Searching for the best lower bound from a fixed number of operators: 5 electrons in 4 orbitals of CAs at 2.20 Å

CAs, with its nuclei 2.20 Å apart along z. We keep 5 electrons in 4 localized ROHF/def2-TZVP orbitals of the doublet, and freeze the other 34. Filled in the mean field: 1 = s(As), 2 = π(C–As). Half filled: 3 = σ(C–As). Empty: 4 = π*(C–As).

Let a_p and b_p remove an up and a down electron from orbital p, and E_pq = a_p†a_q + b_p†b_q. Then H = Σ h_pq E_pq + ½ Σ (pq|rs) (E_pq E_rs − δ_qr E_ps) is defined by these rounded integrals, with h_pq = h_qp and (pq|rs) = (qp|rs) = (rs|pq). Any others are set to zero. That can drop small repulsion integrals, apart from their mean field, which we add to h. With that and the rounding, this H is only a model of the active space. Energies are in millihartree.
h11 = −2031, h22 = −1555, h33 = −1600, h44 = −1466, h13 = −50, h24 = 22
(11|11) = 451, (11|22) = 327, (11|33) = 267, (11|44) = 283, (22|22) = 326, (22|33) = 317, (22|44) = 335, (33|33) = 482, (33|44) = 404, (44|44) = 419
(12|12) = 51, (13|13) = 35, (14|14) = 31, (23|23) = 13, (24|24) = 115, (34|34) = 21
(11|13) = −30, (11|24) = −81, (22|13) = 14, (22|24) = 5, (33|13) = 52, (33|24) = 101, (44|13) = 32, (44|24) = 89
(12|14) = −39, (12|34) = 7, (13|24) = 36, (14|23) = 4, (14|34) = −2, (23|34) = 9

E₀ is the lowest energy of this finite-basis H for 5 electrons with total spin 1/2. ⟨H⟩ is linear in the moments γ_pq = ⟨E_pq⟩ and Γ(pq|rs) = ⟨E_pq E_rs⟩ − δ_qr γ_ps, the spin-free one- and two-electron reduced density matrices (RDMs). As H is real, we can take the state to be real, with γ_pq = γ_qp and Γ(pq|rs) = Γ(rs|pq) = Γ(qp|sr). Minimizing ⟨H⟩ over all values of the moments that meet a chosen set of necessary conditions is a semidefinite program, and gives a lower bound (the variational 2-RDM method, or bootstrap).

Our operators are the excitations E_pq, the triplet excitations M_pq = √6 b_p†a_q, the singlet pairs S_pq = b_q a_p + b_p a_q, the triplet pairs T_pq = √6 a_q a_p, the hole pairs S† and T†, and c_p = √2 a_p and c†. The square roots only clear fractions. Averaging a state over all directions of its spin leaves γ and Γ unchanged, so we always do so, for trial states too. Then γ and Γ determine the averages of our operators' products, through ⟨a_p†a_q⟩ = γ_pq/2, ⟨a_p†b_r†b_s a_q⟩ = [2Γ(pq|rs) + Γ(ps|rq)]/6 and ⟨a_p†a_r†a_s a_q⟩ = [Γ(pq|rs) − Γ(ps|rq)]/6, and the same with a and b exchanged.

The N-representability conditions that we impose are:
- Sum rules, two for the number of electrons and one for the total spin: Σ γ_pp = 5, Σ_r Γ(pq|rr) = 4γ_pq and Σ Γ(pq|qp) = −4.
- The square O†O has ⟨O†O⟩ ≥ 0 for every real combination O of the operators in a chosen basis, so that their moment matrix ⟨A†B⟩ is positive semidefinite. It has a block for each type of operator, and the constant 1 counts as type E. Complete blocks give the P (S, T), Q (S†, T†) and G (E, M) conditions.

For a cubic operator O, the three-body terms cancel in the anticommutator {O†, O} = O†O + OO†, which we take as its square. So ⟨{O†, O}⟩ ≥ 0 is one more condition on the same moments (Erdahl). Cubic operators in the basis get blocks of their own, with entries ⟨{A†, B}⟩. The blocks Ec and Ma hold the products E_pq c_r (spin 1/2) and M_pq a_r (spin 3/2), and if complete they give the T2 condition. Sc and Ta hold S_pq c_r (spin 1/2) and T_pq a_r (spin 3/2), and give T1. Not all are independent, as S_pq c_r + S_qr c_p + S_rp c_q = 0.

This H is small enough to diagonalize, so we do that first. To make a trial state, we take the main kets of the exact lowest state, and optimize and round their amplitudes. This trial state, which we don't normalize, gives an upper bound. In its kets, pq creates the singlet pair a_p†b_q† + a_q†b_p†, pp creates a_p†b_p†, and a lone p creates a_p†.
ψ = 500|11 22 3⟩ − 194|11 44 3⟩ − 84|11 23 4⟩ + 19|11 24 3⟩ + 13|24 33 1⟩ − 11|33 44 1⟩ − 8|22 44 3⟩ − 6|12 33 4⟩
Its energy is U ≈ −5718.497. The orbitals hold 2.00, 1.69, 1.00 and 0.31 electrons. By the gap we mean U minus the lower bound, and by a gain or loss a rise or fall of the lower bound. We also use E₀ to judge our progress and decide when to stop.

We start with every linear and quadratic operator in the basis. The bound is then −5720.392.

We may add 7 operators, and want the smallest gap. We first choose them greedily. At each step we look for single operators or small groups that would rule out the current minimizer, and shortlist them, mainly by cheap estimates that use ψ. We try each candidate by solving again, and keep the one that raises the bound most per operator. Those that we show or work through are picked afterwards: the winner, and a sample that favours large gains and violations. Choices are made before rounding, and ties or very near ties are broken arbitrarily. Gains, losses and computed bounds follow from the rounded gaps, so a very small gain or loss shows as zero. Moments, matrix entries, weights and other diagnostics are each rounded from unrounded values, so they can disagree in the last digits, or show as zero when small. Numbers are computed in floating point unless they are called proved. Proved bounds are rounded outwards, and the windows between them come from the printed numbers. By the minimizer we mean the optimal moments, taken near their analytic centre if they aren't unique.

The dual solution is a certificate: it writes ⟨H⟩ as the bound plus nonnegative terms, such as weighted squares. A term's slack is its value in ψ, so the slacks add up to the gap and show where the bound, or ψ, falls short. In a tight certificate, an operator's square can therefore have a large weight only if the operator nearly annihilates ψ. A certificate's split into squares isn't unique, so squares that we quote in different places can come from different splits. If a square averages to −v at the minimizer, forcing it up to zero should raise the bound by about kv²/2, where k is its stiffness. A new operator often gains more than that, since it allows other squares too. One extra solve gives the stiffness of every square: 1/k = gᵀ(∇²Φ)⁻¹g, where g is the gradient of that average with respect to the independent moments, and Φ = −μ Σ log det is the interior-point solver's barrier, summed over the blocks and scalar inequalities, at the central path's point with μ = gap/200.

Step 1. The gap is 1.895. We try 22 candidates, and show 9.
Slack in each block or other part of the certificate, leaving out any that rounds to zero: E 0.49, M 0.95, S 0.39, S† 0.06, T† 0.01.
add | lowest eigenvector of the enlarged matrix | eigenvalue −v | eigenvector's square in ψ | k | kv²/2 | gain
E34c2 | E34c2 | −0.045 | 0.030 | 46 | 0.047 | 0.039
E42c3, E43c4, E44c3 | 0.9 E43c4 + 0.4 E44c3 + 0.1 E42c3 | −0.10 | 0.017 | 110 | 0.55 | 0.448
M32a3, M33a4, M42a4 | M42a4 − 0.2 M33a4 − 0.1 M32a3 | −0.14 | 0.034 | 160 | 1.6 | 1.237
M33a4, M42a4 | M42a4 − 0.2 M33a4 | −0.11 | 0.033 | 160 | 1.0 | 0.880
S22c3, S23c4, S34c2 | 0.8 S34c2 − 0.5 S23c4 − 0.2 S22c3 | −0.18 | 0.029 | 150 | 2.4 | 1.283
S22c3, S34c2 | S34c2 − 0.1 S22c3 | −0.13 | 0.009 | 98 | 0.83 | 0.497
S23c4, S34c2, S44c3 | 0.8 S34c2 − 0.5 S23c4 + 0.2 S44c3 | −0.18 | 0.030 | 150 | 2.4 | 1.280
S24c3, S34c2 | 0.9 S34c2 − 0.4 S24c3 | −0.13 | 0.007 | 34 | 0.29 | 0.264
S34c2 | S34c2 | −0.085 | 0.030 | 54 | 0.20 | 0.187
We keep M33a4 and M42a4. The new certificate has M33a4 in the square of M42a4 − 0.21 M33a4, with weight 13, and its cross terms with M33a4 supply 11 of the coefficient 18 of Γ(23|34) in ⟨H⟩.

Step 2. The gap is 1.015. We try 22 candidates, and show 8.
(a) The minimizer has Γ(34|43) = −0.24 (−0.17 in ψ; coefficient 21 in ⟨H⟩). For A = S34c2,
⟨{A†, A}⟩ = 4 − 2γ22 − 2γ33 − 2γ44 + Γ(22|33) + Γ(22|44) + 2Γ(33|44) + 2Γ(34|43) = −0.10
So O = A has ⟨{O†, O}⟩ = −0.10, against 0.030 in ψ.
Adding S34c2 would give the enlarged matrix the lowest eigenvalue −0.10, whose eigenvector's square has stiffness 33, which suggests a gain of 0.17. It gains 0.119.
(b) The minimizer has Γ(23|34) = −0.39 (−0.35 in ψ; coefficient 18 in ⟨H⟩) and Γ(44|44) = 0.256 (0.247 in ψ). For A = M42a4, B = M33a4 and C = M32a3,
⟨{A†, A}⟩ = 3γ44 − Γ(22|44) − 2Γ(24|42) − 3Γ(44|44) = 0.135
⟨{A†, B}⟩ = −2Γ(23|34) − Γ(24|33) = 0.65, ⟨{B†, B}⟩ = 3γ33 − 3Γ(33|33) − Γ(33|44) − 2Γ(34|43) = 3.16
⟨{A†, C}⟩ = −Γ(33|44) − 2Γ(34|43) = 0.16, ⟨{B†, C}⟩ = 2Γ(23|34) + Γ(24|33) = −0.65, ⟨{C†, C}⟩ = 3γ33 − Γ(22|33) − 2Γ(23|32) − 3Γ(33|33) = 2.70
So O = A − 0.2B − 0.1C has ⟨{O†, O}⟩ = −0.030, against 0.031 in ψ.
Adding M32a3 would give eigenvalue −0.032 and stiffness 1300, so we expect 0.67. It gains 0.357.
Gains from other candidates: E34c2 → 0.122; E42c3, E43c4 and E44c3 → 0.190; E43c4 and E44c3 → 0.058; M22a3 → 0.183; S23c4 and S24c3 → 0.203; S24c3 and S34c2 → 0.203.
We keep M32a3, which takes two electrons from π(C–As) and σ(C–As) and puts one into σ(C–As).

Step 3. The gap is 0.658. We try 22 candidates, and show 9.
(a) The minimizer has Γ(23|34) = −0.38 (−0.35 in ψ; coefficient 18 in ⟨H⟩). For A = M22a4, B = M32a3 and C = M33a4,
⟨{A†, A}⟩ = 3γ22 − 3Γ(22|22) − Γ(22|44) − 2Γ(24|42) = 0.1459
⟨{A†, B}⟩ = −2Γ(23|34) − Γ(24|33) = 0.638, ⟨{B†, B}⟩ = 3γ33 − Γ(22|33) − 2Γ(23|32) − 3Γ(33|33) = 2.764
⟨{A†, C}⟩ = −Γ(22|33) − 2Γ(23|32) = −0.231, ⟨{B†, C}⟩ = 2Γ(23|34) + Γ(24|33) = −0.64, ⟨{C†, C}⟩ = 3γ33 − 3Γ(33|33) − Γ(33|44) − 2Γ(34|43) = 3.08
So O = A − 0.22B + 0.03C has ⟨{O†, O}⟩ = −0.0037, against 0.025 in ψ.
Adding M22a4 would give eigenvalue −0.0036 and stiffness 270, so we expect 0.002. It gains 0.007.
(b) The minimizer has Γ(23|32) = −0.731 (−0.763 in ψ; coefficient 13 in ⟨H⟩). For A = M22a3,
⟨{A†, A}⟩ = 3γ22 − 3Γ(22|22) − Γ(22|33) − 2Γ(23|32) = −0.046
So O = A has ⟨{O†, O}⟩ = −0.046, against 0.013 in ψ.
Adding M22a3 would give eigenvalue −0.046 and stiffness 22, so we expect 0.023. It gains 0.023.
(c) The minimizer has Γ(34|43) = −0.197 (−0.171 in ψ; coefficient 21 in ⟨H⟩) and Γ(23|32) = −0.731 (−0.763 in ψ; coefficient 13 in ⟨H⟩). For A = E34c2 and B = E32c4,
⟨{A†, A}⟩ = 2γ33 − Γ(22|33) + Γ(22|44) + 2Γ(34|43) = −0.021
⟨{A†, B}⟩ = −γ33 − Γ(23|32) + Γ(24|42) − Γ(34|43) = −0.09, ⟨{B†, B}⟩ = 2γ33 + Γ(22|44) + 2Γ(23|32) − Γ(33|44) = 0.29
So O = A + 0.3B has ⟨{O†, O}⟩ = −0.049, against 0.0038 in ψ.
Adding E32c4 and E34c2 would give eigenvalue −0.042 and stiffness 30, so we expect 0.026. They gain 0.029, and separately they gain 0.000 and 0.005.
Gains from other candidates: E34c2 → 0.005; E34c2 and E34c4 → 0.037; S22c3 and S34c2 → 0.035; S23c4 and S34c2 → 0.028; S24c3 and S34c2 → 0.028; S34c2 → 0.004.
We keep M22a3, which takes two electrons from π(C–As) and σ(C–As) and puts one into π(C–As).

Step 4. The gap is 0.635. We try 35 candidates, and show 8.
Terms with most slack, taking at most one from each block: the square of M42a4 − 0.23 M33a4 − 0.07 M32a3 with weight 15 has 0.39.
The minimizer has Γ(23|32) = −0.753 (−0.763 in ψ; coefficient 13 in ⟨H⟩). For A = M22a3, B = M43a4, C = M21a2 and D = M42a3,
⟨{A†, A}⟩ = 3γ22 − 3Γ(22|22) − Γ(22|33) − 2Γ(23|32) = 0
⟨{A†, B}⟩ = Γ(22|44) + 2Γ(24|42) = 0.040, ⟨{B†, B}⟩ = 3γ44 − Γ(33|44) − 2Γ(34|43) − 3Γ(44|44) = 0.23
⟨{A†, C}⟩ = 2Γ(12|23) + Γ(13|22) = 0.024, ⟨{B†, C}⟩ = 0, ⟨{C†, C}⟩ = 3γ22 − Γ(11|22) − 2Γ(12|21) − 3Γ(22|22) = 0.18
⟨{A†, D}⟩ = 3γ24 − 3Γ(22|24) − Γ(23|34) − 2Γ(24|33) = −0.094, ⟨{B†, D}⟩ = Γ(23|34) − Γ(24|33) + 3Γ(24|44) = −0.75, ⟨{C†, D}⟩ = Γ(12|43) + 2Γ(13|42) = 0.02, ⟨{D†, D}⟩ = 3γ44 + Γ(22|33) − 2Γ(22|44) − Γ(23|32) − Γ(24|42) − 2Γ(33|44) − Γ(34|43) = 2.81
So O = A − 0.3B − 0.1C − 0.05D has ⟨{O†, O}⟩ = −0.012, against 0.0026 in ψ.
Adding M21a2, M42a3 and M43a4 would give eigenvalue −0.011 and stiffness 360, so we expect 0.022. They gain 0.023, and separately they gain 0.004, 0.003 and 0.008.
Other candidates:
add | eigenvector | −v | in ψ | k | kv²/2 | gain
E32c2, E32c4, E34c4 | 0.9 E32c4 + 0.3 E34c4 − 0.3 E32c2 | −0.022 | 0.0029 | 47 | 0.011 | 0.018
E32c2, E34c2, E34c4 | E34c2 − 0.1 E34c4 + 0.1 E32c2 | −0.019 | 0.0041 | 280 | 0.051 | 0.024
E34c2, E34c4 | E34c2 − 0.2 E34c4 | −0.012 | 0.0079 | 260 | 0.019 | 0.014
M11a2 | 0.9 M42a4 + 0.3 M11a2 − 0.2 M33a4 − 0.06 M32a3 | −0.00058 | 0.022 | 56000 | 0.009 | 0.010
M13a4 | M42a4 − 0.2 M33a4 − 0.07 M32a3 − 0.016 M13a4 | −0.00064 | 0.025 | 54000 | 0.011 | 0.010
M23a4, M42a3, M43a4 | 0.7 M43a4 − 0.6 M22a3 − 0.1 M23a4 + 0.1 M42a3 | −0.016 | 0.0021 | 220 | 0.028 | 0.041
S22c3, S23c4, S44c3 | S23c4 − 0.1 S44c3 + 0.1 S22c3 | −0.023 | 0.0037 | 79 | 0.021 | 0.031
We keep M23a4, M42a3 and M43a4.

With 7 operators added, the bound is −5719.091 and the gap is 0.594.

Later choices can make earlier ones redundant, so we next try swaps. We take out each of the added operators in turn, try up to 20 likely others in its place, and list the best of them. For up to seven rounds we make the best swap, unless it gains very little. After the first round, a table may show only the best swap and a random sample of the others.

Swap 1. The gap is 0.594.
take out | gap without it | put in | gap then
M22a3 | 0.658 | M22a4 | 0.651
M23a4 | 0.617 | M11a2 | 0.607
M32a3 | 0.806 | M22a4 | 0.757
M33a4 | 1.798 | S34c2 | 0.963
M42a3 | 0.617 | M11a2 | 0.608
M42a4 | 1.798 | S34c2 | 0.963
M43a4 | 0.631 | M11a2 | 0.621
These swaps would gain very little, if anything, so we stop.

A greedy search favours the blocks that it has already opened. So for each block that lacks more than 4 operators at the start, we also try filling it first, and using the others only once it stops gaining. In both stages we undo any last steps that gain little per operator. These are the operators picked, with the gap after each:
Block Ec first: E11c3, E23c2, E23c4, E43c4 and E44c3 → 1.008; E43c2 → 0.715; E22c3 → 0.531.
Block Ma first: we end with the same operators as the greedy search.
Block Sc first: S22c3, S23c4 and S34c2 → 0.612; S44c3 → 0.185; S14c2 → 0.153; S33c1 → 0.145; S22c1 → 0.138.
We also try a beam search, with a tighter shortlist. It extends each basis by only its most promising candidates, and keeps the best four such bases of each size, counting those with equal gaps as one. It picks these, with the gap after each: S34c2 → 1.708; S22c3, S23c4 and S44c3 → 0.185; S44c1 → 0.178; S12c4 → 0.147; S14c2 → 0.126.

We can also work downwards, by completing blocks and then repeatedly dropping the new operators that the certificate needs least, until few enough are left:
blocks completed | new operators | gap with them all | left after pruning | gap
Ec | 64 | 0.054 | E22c3, E23c2, E23c4, E33c3, E43c2, E43c4, E44c3 | 0.410
Ma | 24 | 0.498 | M11a3, M21a4, M22a3, M32a3, M33a4, M41a4, M42a4 | 0.630
Sc | 24 | 0.077 | S22c1, S22c3, S22c4, S33c1, S34c2, S44c1, S44c3 | 1.270
all | 116 | 0.023 | E22c3, E23c2, E23c4, E33c3, E43c2, E43c4, E44c3 | 0.410

The best choice that we kept is S12c4, S14c2, S22c3, S23c4, S34c2, S44c1 and S44c3, with a gap of 0.126 against the greedy 0.594. It has 0 operators in common with the greedy choice.

Completing every cubic block would leave a gap of 0.023.

The sum-of-squares certificate for the conditions that we chose, rounded to rational numbers and verified in exact arithmetic, proves E₀ ≥ −5718.624. These are some of its main squares:
weight | operator | slack
69 | S11† − 0.26 S24† − 0.25 S13† + 0.19 S22† + … | 0.003
50 | E24 + 0.86 E13 − 0.85 E11 + 3.14 + … | 0.034
33 | S22† − 0.4 S24† + 0.34 S44† + 0.09 S13† + … | 0.008
24 | S44 + 0.61 S24 + 0.31 S22 + 0.17 S33 + … | 0.021
33 | S34c2 + 0.56 S23c4 + 0.22 S14c2 − 0.08 S12c4 + … | 0.011
19 | S23c4 + 0.6 S14c2 + 0.43 S12c4 − 0.16 S44c1 + … | 0.017
Since E13 puts an electron into the nearly full s(As), it nearly annihilates ψ, and its square averages to only 0.0025 there.
To see why S22† and S44† go together, note that S22†|11 44 3⟩ = S44†|11 22 3⟩. These kets have amplitudes −194 and 500 in ψ, so they cancel in S22† + 0.39 S44†. Its square averages to 0.0016 in ψ, against 0.49 for S22† alone.
Note that S44|11 44 3⟩ = S22|11 22 3⟩. These kets have amplitudes −194 and 500 in ψ, so they cancel in S44 + 0.39 S22. Its square averages to 0.0026 in ψ, against 0.49 for S44 alone.

With the trial state, we have proved −5718.624 ≤ E₀ ≤ −5718.497, a window of 0.127. Our earlier diagonalization gave E₀ ≈ −5718.502, so the lower bound is off by 0.122 and the upper by 0.005.